How much frustration a ferromagnet on the line graph of the dice lattice survives, J = (−1, J₂, −0.5, −0.25)

Spins 1/2 sit on the infinite line graph of the dice lattice (a site on each of its bonds, with two sites joined if those bonds meet). Its 2D cell has six sites (A1 to A6), and A4(−1,1) is A4 shifted by (−1,1) cells. Each cell's 21 bonds form four symmetry classes:
class 1, J₁ = −1: A1–A4(−1,1), A1–A5(0,1), A2–A3(−1,1), A2–A6(−1,0), A3–A6(0,−1), A4–A5(1,0) (making triangles)
class 2, J₂ > 0: A1–A2, A1–A6, A2–A5, A3–A4, A3–A5, A4–A6 (making hexagons)
class 3, J₃ = −0.5: A1–A4, A1–A5, A2–A3, A2–A6, A3–A6, A4–A5 (making triangles)
class 4, J₄ = −0.25: A1–A3, A2–A4, A5–A6 (making dimers)
H = Σ J Sᵢ·Sⱼ counts each bond once, with ħ = 1. Bound J₂*, the largest J₂ at which the fully polarized state is a ground state.

Bounds are rounded outwards (lower ones down, upper ones up). Gaps and percentages come from the printed bounds.

Let p₁, p₂, p₃, p₄ average the singlet projector Π = 1/4 − S·S by class. A cell's energy exceeds the polarized state's by 6p₁ − 6J₂p₂ + 3p₃ + 0.75 p₄. Three spins obey aΠ₁₂ + bΠ₂₃ ≥ Π₁₃/(1/a + 1/b) for a, b > 0, like conductances in series. The path A1–A4–A2 spans a class-2 bond. Sharing each ferromagnetic coupling among that path's symmetry copies gives 1/2 to its one class-3 bond and 1/8 to its one class-4 bond. So J₂* ≥ 1/(2 + 8) = 1/10.

To test a magnon, tilt the spins by small angles proportional to u = 0, 1, 1, 0, 0, 1 on A1, A2, A3, A4, A5, A6 in every cell. A bond's Π is then proportional to (Δu)², and by class Σ(Δu)² is 0, 6 × 1² = 6, 0 and 3 × 1² = 3. So J₂* ≤ (0.25 × 3)/6 = 1/8 = 0.125.

Each of these optimized states lies below the polarized one for J₂ over its entry, by interval arithmetic.
state | J₂* ≤
six unentangled spins, repeated by (1,0) (0,1), with p₂ = 0.50 | 0.126
one 12-site cluster, repeated by (1,0) (1,−2), with p₂ = 0.52 | 0.123
two 12-site clusters joined by two 4-site, four 3-site and two 2-site gates, repeated by (2,−4) (1,0), with p₂ = 0.53 | 0.119
A search for compact bound states of two, three or four magnons found none that beats one magnon.

Spread the coefficients of 6p₁ − 6J₂p₂ + 3p₃ + 0.75 p₄ over a cluster to make an operator W, perhaps with added terms whose weights cancel over equivalent places. If W ≥ 0, then summing its symmetry copies shows that no state lies below the polarized one, so J₂* ≥ J₂. Here are six of 50 clusters tried with tuned weights, each the best trade-off of bound and simplicity in its size range, except one, picked as a weaker contrast:
I, a class-3 triangle with three of its nine neighbours: A1, A4, A5, A3, A2, A4(−1,1)
II, A1 with its seven neighbours: A1, A3, A2, A6, A4, A5, A5(0,1), A4(−1,1)
III, A1 with its seven neighbours and two further sites: A1, A3, A2, A6, A4, A5, A5(0,1), A4(−1,1), A3(0,1), A3(−1,1)
IV, a square with eight of its ten neighbours: A1, A6, A3(0,1), A5(0,1), A2, A4, A2(0,1), A4(0,1), A3, A5, A1(0,1), A6(0,1)
V, a class-1 triangle with ten of its 15 neighbours: A1, A5(0,1), A4(−1,1), A6, A3(0,1), A2, A2(0,1), A5, A1(0,1), A4, A4(0,1), A3, A6(0,1)
VI, a square with its ten neighbours: A1, A6, A3(0,1), A5(0,1), A2(1,0), A4(−1,1), A2, A4, A2(0,1), A4(0,1), A3, A5, A1(0,1), A6(0,1)
The table has the best J₂ at which a search by Newton's method certified each, to 0.001, with the number of free weights in brackets.
cluster | sites | equal weights | tuned weights | added pair terms | added four-site terms | gap relative to 0.119 | seconds
I | 6 | 0.107 | 0.111 (7) | none free | 0.111 (14) | 6.7% | 0.2
II | 8 | 0.110 | 0.114 (7) | none free | 0.115 (24) | 3.4% | 0.5
III | 10 | 0.112 | 0.114 (9) | 0.114 (15) | not run | 4.2% | 2
IV | 12 | 0.111 | 0.114 (6) | none free | not run | 4.2% | 2
V | 13 | 0.112 | 0.115 (14) | 0.115 (27) | not run | 3.4% | 33
VI | 14 | 0.112 | 0.115 (7) | 0.115 (12) | not run | 3.4% | 9

At J₂ = 0.11, number the sites of I from 1 to 6 and share out these weights evenly:
Π, class 1, total 6: 6 over 1–6
Π, class 2, total −0.66: −0.46 over 1–5; −0.16 over 2–4; 0.06 over 3–4; −0.1 over 3–5
Π, class 3, total 3: 0.51 over 1–2; −0.09 over 1–3; 0.22 over 2–3; 2.36 over 4–5
Π, class 4, total 0.75: 0.47 over 1–4; 0.28 over 2–5
Interval Cholesky factorization proves W ≥ 0.0037 outside the polarized multiplet, where it vanishes, so J₂* ≥ 0.11. The table's 0.111 comes from a separate certificate at that J₂, with the weights tuned to seven decimals.

The best lower bound is the table's entry for II with added four-site terms, whose certificate isn't printed. So 0.115 ≤ J₂* ≤ 0.119. Cluster II closes 79% of the distance from 0.1 to 0.119. The softest single magnon found would put the threshold at 0.125, which the state of two 12-site clusters joined by two 4-site, four 3-site and two 2-site gates proves too high by at least 0.006.